How low can the lattice energy of rigid-ion Gd₂MoS₆ be, over all crystal structures?

Ions are modelled as classical hard spheres with central point charges: Gd³⁺ of radius 1 Å, Mo⁶⁺ of radius 0.45 Å and S²⁻ of radius 1.85 Å. Two ions that don't overlap have the energy Z_i Z_j/r, with r in Å, so the unit is e²/(4πε₀ Å), about 14.4 eV. The radii only define a model, which needn't reproduce a real compound. Bound E₀, the infimum of the Ewald energy per formula unit over all periodic arrangements with the composition Gd₂MoS₆, at any density and with any cell.

Bounds are rounded outwards (lower ones down, upper ones up), and the separate crystals' energies up. Gaps come from the printed bounds, as does the final percentage saved, which is rounded up.

Onsager spreads each charge over its ion's surface. By Newton's theorem no pair energy changes, and the total with the self-energies Z²/(2R) is a nonnegative field energy. So E₀ ≥ −(18/1 + 36/0.45 + 24/1.85)/2 ≈ −(18 + 80 + 12.973)/2 ≥ −55.5. Shells of like sign may overlap, since that only lowers their repulsion. So the cations' shells can grow by δ if the anions' shrink by δ. The best δ solves 18/(1 + δ)² + 36/(0.45 + δ)² = 24/(1.85 − δ)², and δ = 0.88 gives E₀ ≥ −(18/1.88 + 36/1.33 + 24/0.97)/2 ≈ −(9.5745 + 27.0677 + 24.7423)/2 ≥ −30.70.

The contact distances are Gd–Gd 2, Gd–Mo 1.45, Gd–S 2.85, Mo–Mo 0.9, Mo–S 2.3, S–S 3.7, and the radius ratios are 0.54 and 0.24. Each structure type (or its antitype) below has its free parameters tuned within a range and is shrunk until ions touch. Only the nearest shells are listed.
type | S around Gd | S around Mo | touching, to 0.5% | volume (Å³) | E, at most
K₂PtCl₆ | 12 at 3.81, 12 at 6.53 | 6 at 2.62, 24 at 6.05 | S–S | 312 | −20.05
The first is Fm-3m with a = 10.77, Gd at (1/4, 1/4, 1/4), Mo at (0, 0, 0), S at (0.243, 0, 0). Separate crystals, Gd₂S₃ (corundum type, −8.768) + MoS₃ (ReO₃ type, −13.689), give −22.45, which is lower.
The K₂PtCl₆ type lies 10.65 above the better smearing bound. No shells overlap in it, so all of that is field energy.

More generally, replace each pair energy by a smooth h_ij(r) that is no larger beyond contact. If the matrix of Fourier transforms ĥ_ij(k) is positive semidefinite, the sum of h over all pairs and self-pairs is a sum of squares over k, so E₀ ≥ −[2h_GdGd(0) + h_MoMo(0) + 6h_SS(0)]/2. A semidefinite program takes h_ij as a Gaussian-smoothed pair energy plus a polynomial in r² times a Gaussian, and interval arithmetic verifies it. Its dual is the relaxed optimum, a set of neighbour shells (uncertified, and counted only above 0.02 neighbours) that no crystal need have. Gaps are relative to the best lattice energy found.
method | S touching Gd | S touching Mo | h_GdGd(0), h_MoMo(0), h_SS(0) | lower bound | gap | seconds (per Gaussian width)
ionic radii | – | – | 9.000, 80.000, 2.162 | −55.5 | 147% | –
shifted radii | – | – | 4.787, 27.068, 4.124 | −30.70 | 37% | –
degree 3 | 3.52 | 8.17 | 3.578, 18.382, 4.192 | −25.35 | 13% | 1.1
degree 7 | 3.56 | 7.39 | 3.674, 18.886, 3.886 | −24.78 | 10% | 3.9
degree 15 | 3.55 | 7.3 | 3.659, 18.806, 3.887 | −24.73 | 10% | 6.0
degree 23 | 3.55 | 7.3 | 3.658, 18.805, 3.887 | −24.73 | 10% | 11
So −24.73 ≤ E₀ ≤ −22.45.

nearest shells | relaxed optimum | K₂PtCl₆ type
Gd around Gd | 2.17 at 5.45, 5.27 at 6.66 | 6 at 5.38, 12 at 7.61
Mo around Gd | 2.92 at 4.94, 0.36 at 7.81 | 4 at 4.66, 12 at 8.93
S around Gd | 3.55 at 2.85, 12.6 at 5.46 | 12 at 3.81, 12 at 6.53
Mo around Mo | 6.22 at 4.43, 5.94 at 5.46 | 12 at 7.61, 6 at 10.77
S around Mo | 7.3 at 2.30, 32.3 at 4.92 | 6 at 2.62, 24 at 6.05
S around S | 12.2 at 3.70, 14.2 at 5.70 | 4 at 3.70, 4 at 3.91
Without the hard cores between like charges, the bound falls to −27.52, and the optimum has S–S pairs at 2.58.

So forming Gd₂MoS₆ from the separate crystals above can save at most 11% of their lattice energy.